Ising chain of six spins with a mode that stretches three bonds

With Pauli matrices X, Y, Z, and no cut-off on the quanta, whose energy is the unit,
H = h + a†a + gV(a + a†), g = 0.4,
h = 0.5(X₁ + X₂ + X₃ + X₄ + X₅ + X₆) − 0.5(Z₁Z₂ + Z₂Z₃ + Z₃Z₄ + Z₄Z₅ + Z₅Z₆),
V = Z₁Z₂ + Z₃Z₄ + Z₅Z₆.
Enclose the lowest energy E.

Bounds are rounded outwards (lower ones down, upper ones up). Gaps come from the printed numbers.

h has the lowest level −3.648. With |A|² = A†A, dropping |a + gV|² leaves h − 0.16V² ≥ −4.586, where
V² = 3 + 2(Z₁Z₂Z₃Z₄ + Z₁Z₂Z₅Z₆ + Z₃Z₄Z₅Z₆).
The bound ignores the commutators
C = [h, V] = −i(Y₁Z₂ + Z₁Y₂ + Y₃Z₄ + Z₃Y₄ + Y₅Z₆ + Z₅Y₆),
D = [V, C] = −2(X₁ + X₂ + X₃ + X₄ + X₅ + X₆),
C†C = 6 + 2(X₁X₂ + X₃X₄ + X₅X₆) + 2(Y₁Z₂Y₃Z₄ + Y₁Z₂Z₃Y₄ + Z₁Y₂Y₃Z₄ + Z₁Y₂Z₃Y₄ + Y₁Z₂Y₅Z₆ + Y₁Z₂Z₅Y₆ + Z₁Y₂Y₅Z₆ + Z₁Y₂Z₅Y₆ + Y₃Z₄Y₅Z₆ + Y₃Z₄Z₅Y₆ + Z₃Y₄Y₅Z₆ + Z₃Y₄Z₅Y₆).

Eigenstates have ⟨[H, Va]⟩ = ⟨(C − V)a − gV²⟩ = 0. Adding cg times this and its adjoint turns the square into |a + g(1 − c)V − gcC|², and leaves h − g²[(1 + c²)V² − c(1 − c)D + c²C†C]. Its lowest level, a lower bound on E for any c, is at least −4.546 at c = 0.05, −4.524 at 0.1, −4.521 at 0.15, −4.537 at 0.2 and −4.570 at 0.25 (near the best of eleven values tried, 20 ms in all). For c = 0.15 the operator is
h − 0.1636V² + 0.0204D − 0.0036C†C = −0.5124 + 0.4592(X₁ + X₂ + X₃ + X₄ + X₅ + X₆) − 0.0072(X₁X₂ + X₃X₄ + X₅X₆) − 0.5(Z₁Z₂ + Z₂Z₃ + Z₃Z₄ + Z₄Z₅ + Z₅Z₆) − 0.0072(Y₁Z₂Y₃Z₄ + Y₁Z₂Z₃Y₄ + Z₁Y₂Y₃Z₄ + Z₁Y₂Z₃Y₄ + Y₁Z₂Y₅Z₆ + Y₁Z₂Z₅Y₆ + Z₁Y₂Y₅Z₆ + Z₁Y₂Z₅Y₆ + Y₃Z₄Y₅Z₆ + Y₃Z₄Z₅Y₆ + Z₃Y₄Y₅Z₆ + Z₃Y₄Z₅Y₆) − 0.3272(Z₁Z₂Z₃Z₄ + Z₁Z₂Z₅Z₆ + Z₃Z₄Z₅Z₆).

The adiabatic bound works with the coordinate q = (a + a†)/2 instead. The zero-point energy of an oscillator of frequency κ gives a†a ≥ (1 − κ²)q² − (1 − κ)/2, and what is left can be minimized at each q. The lowest level of h + 0.8qV is concave in q, so it lies above its chords, and its slope is at most 2.4 in size. At q = −1.4, −1.2, …, 1.4 it is at least −6.293, −5.857, −5.431, −5.019, −4.626, −4.259, −3.929, −3.649, −3.432, −3.292, −3.237, −3.27, −3.39, −3.588, −3.854. With κ = 0.2 the worst piece is −3.301 + 2.13q + 0.96q² − 0.4, at q ≈ −1.109, so E ≥ −4.883. A finer and wider grid gives −4.881 at κ = 0.2, and a coherent state at q = −1.05 gives E ≤ −4.433.

Ritz gives −4.087 with 1 quantum, −4.303 with 2, −4.446 with 4 and −4.466219 with 8. From below, E ≥ x if every 64×64 pivot Fₙ = h + n − x − (n + 1)g²VFₙ₊₁⁻¹V is positive, where a completed square shows Fₙ ≥ n/2 for large n. With that and Ritz at 20 quanta, E is in [−4.4662584, −4.4662583] (0.1 s). Relative to the shift from h's level (≈ 0.818) the gaps are 15% (square), 6.7% (commutator) and 51% (adiabatic).

uncertified means | h | V² | D | C†C
lowest level at c = 0 | −3.48 | 6.91 | 6.26 | 8.11
at c = 0.15 | −3.41 | 7.30 | 5.46 | 8.00
Ritz state, with ⟨a†a⟩ ≈ 1.1 | −3.34 | 7.46 | 5.00 | 8.54

As g varies, with the lower bounds on the left:
g | square | commutator (c) | adiabatic (κ) | E | coherent state
0.1 | −3.696 | −3.688 (0.2) | −3.826 (0.82) | [−3.682, −3.681] | −3.673
0.2 | −3.848 | −3.818 (0.2) | −4.060 (0.6) | [−3.795, −3.794] | −3.768
0.3 | −4.132 | −4.077 (0.15) | −4.390 (0.35) | [−4.034, −4.033] | −3.994
0.4 | −4.586 | −4.521 (0.15) | −4.881 (0.2) | [−4.467, −4.466] | −4.433
0.6 | −6.123 | −6.074 (0.1) | −6.494 (0.1) | [−6.027, −6.026] | −6.011
0.8 | −8.502 | −8.467 (0.05) | −8.919 (0.05) | [−8.435, −8.434] | −8.428